BHe⁶⁺ at a bond length of 0.8, 5fπ state: a lower bound for an excited state, by cutting at its nodes

An electron moves around two fixed nuclei on the z axis: A, of charge 5, at z = −0.4, and B, of charge 2, at z = 0.4. The boron nucleus is A, not B. The electron's distances are a from A and b from B. In atomic units, without the constant Coulomb energy between A and B,
  H = −∇²/2 + V, with V = −5/a − 2/b.
Use the prolate spheroidal coordinates λ = 5(a + b)/4 and μ = 5(a − b)/4, and let p = λ² − μ², so that λ ≥ 1, −1 ≤ μ ≤ 1 and V = 15μ/(2p) − 35λ/(2p). The eigenfunctions with angular momentum 1 about the axis can be taken to be (x + iy) times a function of λ times a function of μ. E is the energy of the one with one node in λ and two nodes in μ, named here by its united-atom limit. Numerically, E ≈ −0.991817 (computed). The task is to prove E ≥ −0.993 without a basis set.

With the factor x + iy taken out, 0.32p(H + 0.993) acts as the sum of
  L = −(λ² − 1)∂²/∂λ² − 4λ∂/∂λ + 0.31776λ² − 5.6λ and
  M = −(1 − μ²)∂²/∂μ² + 4μ∂/∂μ + 2.4μ − 0.31776μ².
Let F be L's eigenvalue with one node, and G be M's with two nodes. If −0.993 is replaced by a higher energy, F + G falls, because p > 0, and it vanishes at E. So the claim is that F + G ≥ 0. Numerically F ≈ −9.8796 and G ≈ 9.8999, so the two lower bounds can afford to lose 0.0203 between them.

To bound an eigenvalue with n nodes, cut the range at any n points. Vanishing there is n conditions, so by the min–max principle the eigenvalue is at least the lowest of the pieces' own lowest eigenvalues, for functions that vanish at the cuts. Nothing is lost if the cuts are at the true nodes. By Barta's inequality, a piece's lowest eigenvalue is at least the infimum of w = Lφ/φ, or Mφ/φ, for any smooth φ that is positive inside it. Take φ to be exp(−S) times a factor that vanishes at the cuts, with separate coefficients in S on each piece. Each round works on one variable, and first tries moving its cuts, if any are free to move. If there are none, or that wins back too little of the loss, it adds a term instead. The terms to try are drawn at random from a short list. They are judged by the total over the pieces, since moving the cuts can share out a gain. Optimized values are only computed. The losses come from the printed numbers, as does the final percentage, which is rounded up.

A hydrogen-like 5f orbital with this energy has its radial node at r ≈ 2.84. At that distance from the axis in the midplane, λ = √(1 + 6.25r²), so first cut at λ = 7.2.
On 1 ≤ λ ≤ 7.2, with φ = (7.2 − λ) exp(−αλ),
  w = −α²(λ² − 1) + (4α − 5.6)λ + 0.31776λ² − 2α(λ² − 1)/(7.2 − λ) + 4λ/(7.2 − λ).
The best choice is α ≈ 0.116, for which inf w ≈ −11.93.
On λ ≥ 7.2, with φ = (λ − 7.2) exp(−αλ),
  w = −α²(λ² − 1) + (4α − 5.6)λ + 0.31776λ² + 2α(λ² − 1)/(λ − 7.2) − 4λ/(λ − 7.2).
The best choice is α ≈ 0.395, for which inf w ≈ −11.28.

First cut μ at the nodes of the united atom's spherical harmonic, μ = −0.45 and 0.45. With only μ in S, some piece has no bound (computed), so include μ² too.
On −1 ≤ μ ≤ −0.45, with φ = (−0.45 − μ) exp(−αμ − βμ²),
  w = 2β(1 − μ²) + (2.4 − 4α)μ − (8β + 0.31776)μ² − 2α(1 − μ²)/(−0.45 − μ) − 4μ/(−0.45 − μ) − 4βμ(1 − μ²)/(−0.45 − μ) − (1 − μ²)(α + 2βμ)².
The best choice is α ≈ 1.220 and β ≈ 0.1936, for which inf w ≈ 7.89.
On −0.45 ≤ μ ≤ 0.45, with φ = (0.45 + μ)(0.45 − μ) exp(−αμ − βμ²),
  w = 2β(1 − μ²) + (2.4 − 4α)μ − (8β + 0.31776)μ² − (10μ² − 2)/((0.45 + μ)(0.45 − μ)) − 4αμ(1 − μ²)/((0.45 + μ)(0.45 − μ)) − 8βμ²(1 − μ²)/((0.45 + μ)(0.45 − μ)) − (1 − μ²)(α + 2βμ)².
The best choice is α ≈ 0.069 and β ≈ −0.097, for which inf w ≈ 9.64.
On 0.45 ≤ μ ≤ 1, with φ = (μ − 0.45) exp(−αμ − βμ²),
  w = 2β(1 − μ²) + (2.4 − 4α)μ − (8β + 0.31776)μ² + 2α(1 − μ²)/(μ − 0.45) + 4μ/(μ − 0.45) + 4βμ(1 − μ²)/(μ − 0.45) − (1 − μ²)(α + 2βμ)².
The best choice is α ≈ −1.29 and β ≈ 0.349, for which inf w ≈ 11.72.

Round 1. The bounds lose 2.1 on F and 2.0 on G, so work on F. An attempt to move the cut gains little. The piece whose bound is furthest below its own computed level is λ ≥ 7.2, where the best S is about 0.4λ, for which w is 26.4, −8.2, −11.2, 4.8 and 103.3 at λ = 7.5, 9.2, 12.5, 20.9 and 37.4. Try another term in S:
  term | inf w on each piece
  ln(λ) | −10.152, −9.317
  λ³ | −11.192, −11.282
  1/(1 + λ) | −10.363, −9.627
  ln(1 + λ) | −10.320, −9.478
  1/λ | −11.148, −9.758
On the unbounded piece, λ² or λ³ would send w to −∞, so neither is ever used there, and the last entry in such a row is just the old bound.
Keep ln(λ), which has the highest total, so that S = αλ + β ln(λ).

Round 2. The bounds lose 0.27 on F and 2.0 on G, so work on G. The lowest piece is −1 ≤ μ ≤ −0.45. A piece's level rises as it shrinks, so adjust the cuts numerically, towards equal bounds. Rounded, the new cuts are at μ = −0.5233 and 0.3646, and inf w on the pieces is 9.861, 9.863 and 9.861.

Round 3. The bounds lose 0.27 on F and 0.039 on G, so work on F. The lowest piece is 1 ≤ λ ≤ 7.2. A piece's level rises as it shrinks, so adjust the cut numerically, towards equal bounds. Rounded, the new cut is at λ = 7.031, and inf w on the pieces is −9.8971 and −9.8947.

Round 4. The bounds lose 0.018 on F and 0.039 on G, so work on G. An attempt to move the cuts gains little. The piece whose bound is furthest below its own computed level is 0.3646 ≤ μ ≤ 1, where the best S is about −0.8788μ + 0.254μ², for which w is 15.169, 10.042, 9.862, 9.904 and 9.892 at μ = 0.4, 0.54, 0.68, 0.82 and 0.95. Try another term in S:
  term | inf w on each piece
  ln(2 − μ) | 9.902, 9.864, 9.910
  μ⁴ | 9.899, 9.863, 9.912
  1/(2 − μ) | 9.902, 9.864, 9.908
Keep ln(2 − μ), which has the highest total, so that S = αμ + βμ² + γ ln(2 − μ).

Round 5. The bounds lose 0.018 on F and 0.036 on G, so work on G. The lowest piece is −0.5233 ≤ μ ≤ 0.3646. A piece's level rises as it shrinks, so adjust the cuts numerically, towards equal bounds. Rounded, the new cuts are at μ = −0.52306 and 0.36377, and inf w on the pieces is 9.8942, 9.8942 and 9.8943.

Round 6. The bounds lose 0.018 on F and 0.0057 on G, so work on F. An attempt to move the cut gains little. The piece whose bound is furthest below its own computed level is 1 ≤ λ ≤ 7.031, where the best S is about 0.5476λ − 1.834 ln(λ), for which w is −9.882, −9.876, −9.893, −9.874 and −9.466 at λ = 1.3, 2.6, 4, 5.3 and 6.5. Try another term in S:
  term | inf w on each piece
  λ² | −9.8837, −9.8947
  1/(1 + λ) | −9.8807, −9.8801
  1/λ | −9.8834, −9.8793
Keep 1/(1 + λ), which has the highest total, so that S = αλ + β ln(λ) + γ/(1 + λ).

The bounds are now about −9.8807 and 9.8942, whose sum is safely positive. So it is enough to prove F ≥ −9.89 and G ≥ 9.89. On each piece, try subsets of the terms, and keep the fewest that leave room for rounding. Round their coefficients one at a time, optimizing the rest again. With these rounded coefficients, each piece's inequality is one for a polynomial on an interval, and is proved by Bernstein subdivision:
  1 ≤ λ ≤ 7.031: φ = (7.031 − λ) exp(−S) with S = 0.565λ − 2 ln(λ) − 0.6/(1 + λ) gives w ≥ −9.89
  λ ≥ 7.031: φ = (λ − 7.031) exp(−S) with S = 0.563λ − 1.96 ln(λ) − 0.4/(1 + λ) gives w ≥ −9.89
  −1 ≤ μ ≤ −0.52306: φ = (−0.52306 − μ) exp(−S) with S = −4.686μ − 0.54μ² − 14 ln(2 − μ) gives w ≥ 9.89
  −0.52306 ≤ μ ≤ 0.36377: φ = (0.52306 + μ)(0.36377 − μ) exp(−S) with S = 0.299μ − 0.014μ² gives w ≥ 9.89
  0.36377 ≤ μ ≤ 1: φ = (μ − 0.36377) exp(−S) with S = −0.619μ + 0.61μ² + ln(2 − μ) gives w ≥ 9.89
Hence F + G ≥ 0, and E ≥ −0.993, which is within 0.12% of the computed E.